Weighted clusters for the spin-3/2 Heisenberg model on a six-coordinated hexagonal net, J = (1, 0.4)

Spins 3/2 sit on an infinite six-coordinated hexagonal net. Its 3D cell has three sites (A1 to A3), and A1(0,0,1) is A1 shifted by (0,0,1) cells. Each cell's nine bonds form two symmetry classes:
class 1, J₁ = 1: A1–A1(0,0,1), A2–A2(0,0,1), A3–A3(0,0,1) (making chains)
class 2, J₂ = 0.4: A1–A2, A1–A2(−1,0,0), A1–A3(0,0,−2), A1–A3(0,1,−2), A2–A3, A2–A3(1,1,0) (making separate nets)
H = Σ J Sᵢ·Sⱼ counts each bond once, with ħ = 1. Bound the ground-state energy per site, e.

Bounds are rounded outwards (lower ones down, upper ones up), and a tiny safety margin can shift even round values. Unless stated otherwise, gaps and percentages come from the printed numbers.

Let c₁, c₂ be the means of ⟨S·S⟩ over each class. Then e = c₁ + 0.8 c₂. Adding angular momenta shows 2c₁ + c₂ ≥ −33/4 on a three-arm star (A1, A2, A1(0,0,1), A1(0,0,−1)) and 2c₁ + 2c₂ ≥ −21/2 on a four-arm star (A1, A2, A1(0,0,1), A1(0,0,−1), A2(−1,0,0)). Multiplying by 0.2 and 0.3 and summing gives e ≥ −4.8000.

Any state bounds e from above. These repeat a unit along the given cell vectors, perhaps with commuting or disjoint gates on top, so that interval arithmetic can evaluate them on the infinite lattice.
optimized unit | repeated by | e ≤
six unentangled spins | (1,0,0) (0,1,0) (0,0,2) | −3.15 + 10⁻⁶
six spins with 18 commuting gates exp(−iθSᶻSᶻ), one a bond, in local axes | (1,0,0) (0,1,0) (0,0,2) | −3.4835
three 6-site clusters | (1,1,−2) (1,0,2) (0,1,2) | −3.4170
three 8-site clusters joined by six 2-site gates | (1,2,0) (1,0,2) (1,0,−2) | −3.4931

For Anderson's cluster bound, spread one cell's total couplings, 3 for c₁ and 2.4 for c₂, over the matching terms in a cluster, to make an operator W. Averaged over its symmetry copies, ⟨W⟩ = 3e in the ground state, so e ≥ λ/3 for its lowest eigenvalue λ. The weights can be tuned, and other terms added with weights that cancel over equivalent places, since neither changes that average. These are four of 25 clusters tried with tuned weights, each the best trade-off of bound and simplicity in its size range, except III, picked as a weaker contrast:
I, a pentagon: A1, A2, A3, A3(0,0,−1), A3(0,0,−2)
II, a square with two of its 16 neighbours: A1, A2, A2(0,0,1), A1(0,0,1), A3, A3(0,0,−1)
III, a class-1 bond with four of its ten neighbours: A1, A1(0,0,1), A2(0,0,1), A2(−1,0,1), A3(0,0,−2), A3(0,1,−2)
IV, a square with four of its 16 neighbours: A1, A2, A2(0,0,1), A1(0,0,1), A3, A3(0,0,−1), A2(0,0,−1), A1(0,0,2)

The table has certified lower bounds on e, with the number of free weights in brackets. The gap is from a row's best bound to the best trial state's energy, relative to that energy's magnitude, 3.4931.
cluster | sites | bonds by class | equal weights | tuned weights | added pair terms | added four-site terms | gap | seconds
I | 5 | 2+3 | −4.5949 | −4.5562 (1) | −4.5519 (2) | none free | 30% | 0.1
II | 6 | 3+4 | −4.5899 | −4.5058 (2) | −4.4409 (8) | −4.4219 (14) | 27% | 0.8
III | 6 | 1+4 | −5.1100 | none free | none free | none free | 46% | <0.1
IV | 8 | 5+6 | −4.1865 | −4.0881 (4) | −4.0467 (18) | not run | 16% | 24
On IV, tuned weights close 14% of the gap from −4.1865 and added pair terms 6.0%. The 5 sites of I beat the 6 of III by 0.5581.

Number the sites of IV from 1 to 8. Each row's terms share its weight evenly.
for | terms | equal weight | mean in a ground state of that W | tuned weight
c₁ | 1–4, 2–3 | 1.2 | −2.612 | 1.47
c₁ | 2–7, 4–8 | 1.2 | −2.594 | 1.27
c₁ | 5–6 | 0.6 | −2.992 | 0.26
c₂ | 1–2, 3–4 | 0.8 | −1.838 | 0.85
c₂ | 2–5, 4–6 | 0.8 | −1.349 | 0.96
c₂ | 5–8, 6–7 | 0.8 | −2.460 | 0.59
Equal weights let c₂ be −2.460 on 5–8 but −1.349 on the equivalent 2–5. Tuning gives these two terms the weights 0.30 and 0.48, and both means become −1.798 in a mixture of the tuned W's lowest states. For total Sᶻ = 0, 1, 2, 3, 4, W's lowest levels are −12.2658, −12.2658, −12.2658, −12.2643, −11.9285, and no other sector goes below the least of them. With these rounded weights, interval Cholesky factorization proves W ≥ −12.2658, so e ≥ −4.0886. The table's −4.0881 comes from a separate certificate, with the weights tuned to seven decimals.

That optimum still tells apart operators that the lattice makes equivalent. Added terms equalize the sets (a), (b) and (c) in turn, each the best of up to four tried, using seven of the 14 further free weights.
set | added terms | mean just before its turn | weight
(a) | S·S on 1–6, 3–5 | 0.854 | 0.46
(a) | S·S on 1–7, 3–8 | 1.061 | 0.71
(a) | S·S on 2–4 | 0.892 | −0.47
(a) | S·S on 2–6, 4–5 | 0.798 | −0.7
(b) | (S·S)² on 1–6, 3–5 | 3.628 | −0.06
(b) | (S·S)² on 1–7, 3–8 | 3.619 | −0.1
(b) | (S·S)² on 2–4 | 4.010 | 0.11
(b) | (S·S)² on 2–6, 4–5 | 3.853 | 0.05
(c) | (S·S)² on 1–5, 3–6 | 3.776 | −0.06
(c) | (S·S)² on 2–8, 4–7 | 3.966 | 0.06
The six earlier weights are now 1.5, 1.58, −0.08, 1.22, 1.29, −0.11. With this rounding, W ≥ −12.1453, so e ≥ −4.0485, a gain of 0.0401. With unrounded weights, the three steps bring 65%, 30% and 5% of the gain. The table's −4.0467 comes from a separate certificate, with all 18 free weights tuned to seven decimals.

The best lower bound is the table's entry for IV with added pair terms, whose certificate isn't printed. So −4.0467 ≤ e ≤ −3.4931, which is 0.3431 to 0.8967 below the unentangled state's −3.15. Diagonalizing 9 sites with periods (1,1,−1) (1,0,1) (0,1,1) gives an uncertified −2.3196, which the upper bound rules out for the infinite lattice.
uncertified mean | optimum of cluster IV | best trial state | difference × coefficient in e
c₁ | −2.5560 | −2.6869 | −0.1309
c₂ | −1.8633 | −1.0078 | 0.6844
The last column adds up to 0.5535, which differs from cluster IV's gap of 0.5536 owing to rounding.

Retuning cluster II, without added terms, at other values of J₂ gives these bounds, beside its uncertified means:
J₂ | e ≥ | c₁ | c₂
−0.2 | −4.1268 | −3.48 | 1.62
0 | −3.7501 | −3.75 | 0.00
0.2 | −3.9860 | −3.61 | −0.93
0.6 | −5.2796 | −2.93 | −1.96
0.8 | −6.1295 | −2.39 | −2.34
1.2 | −8.1862 | −1.67 | −2.72
Used as a trial state at another J₂, the original ground state has energy e + (2c₂)(J₂ − 0.4), which can't be below that row's bound. Since e ≤ −3.4931, J₂ = 1.2 gives c₂ ≥ (−8.1862 + 3.4931)/1.6 ≥ −2.934 and J₂ = 0 gives c₂ ≤ (−3.7501 + 3.4931)/(−0.8) ≤ 0.322.